The transverse-field Ising model on a 14-site fragment of the honeycomb lattice, at Γ = 3

With Pauli matrices on 14 sites, H = C − Γ Σ Xᵢ and C = Σ J ZᵢZⱼ over 15 bonds:
J = 1 on 1–2, 1–6, 2–7, 3–4, 3–8, 4–9, 5–6, 6–11, 7–8, 7–12, 8–13, 9–10, 9–14, 11–12, 13–14
Bound the lowest energy E₀.

Bounds are rounded outwards (lower ones down, upper ones up), and the values g(b) are rounded down before they are summed. Errors come from the printed bounds.

C is least, −15, in 2 configurations, such as {1,3,5,7,9,11,13} down. So −15 − 14×3 = −57 ≤ E₀ ≤ −42, the energy with every X = 1. Give each site half of its bonds' energy, of size at most ½Σ|J|. Xᵢ anticommutes with that, so E₀ ≥ −2×√(3² + 0.5²) − 8×√(3² + 1²) − 4×√(3² + 1.5²) ≥ −44.798.

No off-diagonal element is positive, so E₀ ≥ min Hψ/ψ over configurations, for any ψ > 0 (Barta). Take ψ = r^(C/2) with r = 0.85. If flipping site i raises C by 2bᵢ, then Hψ/ψ = Σ g(bᵢ) with g(b) = −b/2 − 3×0.85ᵇ, which is at least −3.343 at b = 3, −3.168 at 2, −3.05 at 1, −3 at 0, −3.03 at −1, −3.153 at −2, −3.385 at −3. The worst configuration at each value of C:
C | configurations | down spins of the worst | Hψ/ψ
−15 | 2 | {1,3,5,7,9,11,13} | 4g(3) + 8g(2) + 2g(1) ≥ −44.816
−13 | 6 | {1,3,7,9,11,13} | 3g(3) + 8g(2) + 2g(1) + g(−1) ≥ −44.503
−11 | 66 | {1,3,5,7,9,11} | 3g(3) + 6g(2) + 3g(1) + g(0) + g(−2) ≥ −44.34
−9 | 182 | {1,3,5,7,11,13} | 3g(3) + 6g(2) + g(1) + 2g(0) + g(−1) + g(−3) ≥ −44.502
−7 | 690 | {1,3,7,11,13} | 2g(3) + 6g(2) + g(1) + 2g(0) + 2g(−1) + g(−3) ≥ −44.189
−5 | 1590 | {2,6,8,12} | 3g(3) + 4g(2) + g(1) + 2g(0) + g(−1) + 2g(−2) + g(−3) ≥ −44.472
−3 | 2434 | {1,3,5,6,7,11,13} | 2g(3) + 4g(2) + 4g(0) + 2g(−1) + 2g(−3) ≥ −44.188
−1 | 3222 | {1,5,7,11} | 2g(3) + 4g(2) + g(1) + 2g(−1) + 4g(−2) + g(−3) ≥ −44.465
1 | 3222 | {2,6,12} | g(3) + 4g(2) + 2g(1) + g(−1) + 4g(−2) + 2g(−3) ≥ −44.527
3 | 2434 | {2,5,6,12} | 4g(2) + 2g(1) + 2g(−1) + 4g(−2) + 2g(−3) ≥ −44.214
5 | 1590 | {1,5,11} | g(3) + 2g(2) + g(1) + 2g(0) + g(−1) + 4g(−2) + 3g(−3) ≥ −44.526
7 | 690 | {1,11} | 2g(2) + g(1) + 2g(0) + 2g(−1) + 4g(−2) + 3g(−3) ≥ −44.213
9 | 182 | {6} | g(3) + g(1) + 2g(0) + g(−1) + 6g(−2) + 3g(−3) ≥ −44.496
11 | 66 | {1} | g(2) + g(0) + 3g(−1) + 6g(−2) + 3g(−3) ≥ −44.331
13 | 6 | {5} | g(1) + 2g(−1) + 8g(−2) + 3g(−3) ≥ −44.489
15 | 2 | {} | 2g(−1) + 8g(−2) + 4g(−3) ≥ −44.824
So Barta's bound is E₀ ≥ −44.824.

The eigenvector certifies −43.26718 ≤ E₀ ≤ −43.26717. It has mean X ≈ 0.97, and weight ≈ 0.0017 on the 2 minima of C. Optimized Barta and Rayleigh bounds, with sizes counted after symmetry, and errors from that upper end relative to the 1.26717 that it gains below −42:
  log ψ ∝ C (1 parameter): −44.812 (122%) and −43.253 (1.1%)
  a weight per bond (5 parameters): −44.732 (116%) and −43.253 (1.1%)
  + ZᵢZⱼ at distance 2 (11 parameters, 0.3 s): −43.514 (19%) and −43.26652 (0.051%)
  + all ZᵢZⱼ (28 parameters, 0.6 s): −43.331 (5.0%) and −43.26712 (<0.01%)
  + any function of each bᵢ (30 parameters, 0.6 s): −43.291 (1.9%) and −43.26716 (<0.01%)
Minimizing ⟨H⟩ subject only to ⟨O†O⟩ ≥ 0 needs no enumeration. It gives −43.293 (2.0%; 89 moments) with O spanned by 1 and single Paulis, −43.293 (2.0%; 151 moments) with bond ZZ too and −43.26750 (0.026%; 741 moments, 0.8 s) with all bond strings.

The two simple lower bounds at other fields, each retuned:
Γ | anticommutation ≥ | r | Barta ≥ | E₀ ≤
0.25 | −15.45 | 0.394 | −15.57 | −15.22
1 | −20.77 | 0.656 | −20.89 | −18.69
10 | −140.88 | 0.9513 | −140.89 | −140.37